Whole electrons as constraints: AsF⁺ as its bond stretches, (5e, 5o)

The bond length is set to r = 1.68, 3.4, 4.2 and 5.4 Å. At each point H is the Coulomb Hamiltonian of 5 electrons in the 5 active orbitals of a ²B₁ CASSCF/def2-SVP solution, with 18 inner orbitals (9 a₁, 1 a₂, 4 b₁, 4 b₂) kept full. This finite model is defined by its integrals in double precision, and its lower bounds say nothing about the continuum.

The active orbitals are rotated to diagonalize their Löwdin population on one side of the bond, A (As), assigned to A if that exceeds ½, and made natural within each side. At 5.4 Å, A has orbitals 1, 2, 3 and 4 of these (C2v labels):
1 (a₁): As 4sσ
2 (b₁): As 4pπ
3 (a₁): As 4pσ
4 (b₂): As 4pπ
5 (a₁): F 2pσ

E(r) is H's lowest doublet eigenvalue, in millihartree (mEh) from −2332.967 hartree, and the stretching energy is E(5.4 Å) − E(1.68 Å). Do the density-matrix lower bounds share out fractions of an electron, and what does it buy to forbid that?

Energy bounds are rounded outwards (lower ones down, upper ones up). The gaps and percentages that follow come from the printed numbers, and are rounded up where marked ≤.

⟨H⟩ is linear in the one- and two-electron density matrices (the moments), so its minimum under conditions that every state obeys is a lower bound, here certified in interval arithmetic. The minimizing moments are called the optimum. With annihilators a, occupations n = a†a and their total N, ⟨B†B⟩ ≥ 0 for any linear combination B of monomials aa (D), a†a† (Q) or a†a (G). For aaa (T1) or a†aa (T2), the three-electron terms cancel in ⟨B†B + BB†⟩ ≥ 0. With S_z = S = 1/2, the sum rules are ⟨X(N↑ − 3)⟩ = ⟨X(N↓ − 2)⟩ = ⟨XS₊⟩ = 0 for X = 1 or a†a.

A count K, meaning a sum of occupations with integer coefficients, has integer eigenvalues, so ⟨(K − j)(K − j − 1)⟩ ≥ 0 for every whole j. This cut is linear in the moments. It says that if ⟨K⟩ has the fractional part f, then K's variance is at least f(1 − f), where G only asks for 0.

Full CI gives a numerically exact trial state Ψ, and a stretching energy of 108.703 mEh. Each lower bound below is followed by its gap to the trial energy, as a share of that. N_A counts the active electrons on A, and is listed by its mean and variance (rounded and uncertified).
r | E ≤ | N_A in Ψ | E ≥ by DQG | its N_A | E ≥ by DQG+T1+T2 | its N_A
1.68 Å | −0.174 | 3.619, 0.343 | −0.702 (0.49%) | 3.620, 0.342 | −0.175 (≤ 0.00092%) | 3.619, 0.343
3.4 Å | 108.528 | 3.999, 0.005 | 106.01 (2.3%) | 3.999, 0.005 | 108.527 (≤ 0.00092%) | 3.999, 0.005
4.2 Å | 108.874 | 4.000, 0.000 | 106.36 (2.3%) | 4.000, 0.000 | 108.873 (≤ 0.00092%) | 4.000, 0.000
5.4 Å | 108.529 | 4.000, 0.000 | 106.01 (2.3%) | 4.000, 0.000 | 108.528 (≤ 0.00092%) | 4.000, 0.000
At 5.4 Å neither optimum clearly breaks the cut for N_A, but other counts can still be too sharp.

At 5.4 Å, Ψ has the leading weights |21101⟩ 0.9849, |01121⟩ 0.0145, |11021⟩ 0.0006 (digits are occupations), and the mean occupations 1.97, 1.00, 1.00, 0.03, 1.00. The DQG optimum has 1.96, 1.00, 1.00, 0.04, 1.00. A search over coefficients 0 and ±1 now adds, at first one at a time, cuts that are violated by over 0.001 (n with no arrow counts both spins). Each line describes the optimum under the cuts above it, only the first few are shown, and a sum marked ≈ was taken before rounding. From DQG, each line's cut is the best of up to six tried.

From DQG, where E ≥ 106.01:
K = n₁↓ + n₂↑ + n₃↑ + n₄↑ − n₁↑ − n₄↓ has the mean 1.679 and the variance 0.183, below 0.679×0.321 = 0.218 (in Ψ, 1.666 and 0.224). Imposing ⟨(K − 1)(K − 2)⟩ ≥ 0 gives E ≥ 106.650, with 25% of the gap closed.
K = n₁↓ + n₃ + n₄↑ − n₁↑ − n₂↓ − n₄↓ has the mean 0.8360 and the variance 0.1297, below 0.8360×0.1640 = 0.1371 (in Ψ, 0.8324 and 0.1408). Imposing ⟨K(K − 1)⟩ ≥ 0 gains next to nothing.
K = n₁↑ + n₃ + n₅ has the mean 2.9788 and the variance 0.0172, below 0.9788×0.0212 = 0.0208 (in Ψ, 2.9848 and 0.0151). Imposing ⟨(K − 2)(K − 3)⟩ ≥ 0 gains next to nothing.
K = n₁↓ + n₅↓ − n₁↑ has the mean 0.6781 and the variance 0.2158, below 0.6781×0.3219 = 0.2183 (in Ψ, 0.6663 and 0.2225). Imposing ⟨K(K − 1)⟩ ≥ 0 gives E ≥ 106.732, with 29% of the gap closed so far.

At 3.4 Å, the orbitals are 1 [As 4sσ, a₁], 2 [As 4pπ, b₁], 3 [As 4pσ, a₁], 4 [As 4pπ, b₂] and 5 [F 2pσ, a₁], with the first 4 on A. Ψ has the leading weights |21101⟩ 0.980, |01121⟩ 0.014, |21002⟩ 0.0026, |21200⟩ 0.0020, and the mean occupations 1.97, 1.00, 1.00, 0.03, 1.00. The DQG optimum has 1.96, 1.00, 1.00, 0.04, 1.00.

From DQG, where E ≥ 106.01:
K = n₁↓ + n₂↑ + n₃↑ + n₄↑ − n₁↑ − n₄↓ has the mean 1.677 and the variance 0.185, below 0.677×0.323 = 0.219 (in Ψ, 1.664 and 0.225). Imposing ⟨(K − 1)(K − 2)⟩ ≥ 0 gives E ≥ 106.573, with 22% of the gap closed.
K = n₁↑ + n₂↓ + n₄↓ has the mean 1.1505 and the variance 0.1227, below 0.1505×0.8495 = 0.1278 (in Ψ, 1.1538 and 0.1305). Imposing ⟨(K − 1)(K − 2)⟩ ≥ 0 gives E ≥ 106.586, with 23% of the gap closed so far.
K = n₁↑ + n₃ + n₅ has the mean 2.9797 and the variance 0.0150, below 0.9797×0.0203 = 0.0199 (in Ψ, 2.9847 and 0.0155). Imposing ⟨(K − 2)(K − 3)⟩ ≥ 0 gives E ≥ 106.595, with 23% of the gap closed so far.
K = n₁↑ + n₂ + n₅↑ − n₁↓ has the mean 1.3233 and the variance 0.2158, below 0.3233×0.6767 = 0.2188 (in Ψ, 1.3353 and 0.2232). Imposing ⟨(K − 1)(K − 2)⟩ ≥ 0 gains next to nothing.
K = n₁↑ + n₅↑ − n₁↓ has the mean 0.3236 and the variance 0.2165, below 0.3236×0.6764 = 0.2189 (in Ψ, 0.3353 and 0.2232). Imposing ⟨K(K − 1)⟩ ≥ 0 gives E ≥ 106.678, with 27% of the gap closed so far.

The lower bounds after up to 24 such cuts each (at most 12 a round), with the share of each gap that the cut for N_A alone closes, and that all of them close (– if the search found none violated by over 0.001 at the start, or there was no gap):
r | DQG and cuts | N_A alone | all cuts | DQG+T1+T2 and cuts | N_A alone | all cuts
1.68 Å | −0.702 (0.49%) | – | – | −0.175 (≤ 0.00092%) | – | –
3.4 Å | 106.680 (1.7%) | – | 27% | 108.527 (≤ 0.00092%) | – | –
4.2 Å | 107.080 (1.7%) | – | 29% | 108.873 (≤ 0.00092%) | – | –
5.4 Å | 106.733 (1.7%) | – | 29% | 108.528 (≤ 0.00092%) | – | –

At 5.4 Å, DQG with cuts (5.2 s, the whole search included) is still looser than DQG+T1+T2 without (0.7 s). In this orbital space the stretching energy is at least 106.01 − (−0.174) = 106.184 mEh by DQG, and at least 108.528 − (−0.174) = 108.702 by DQG+T1+T2.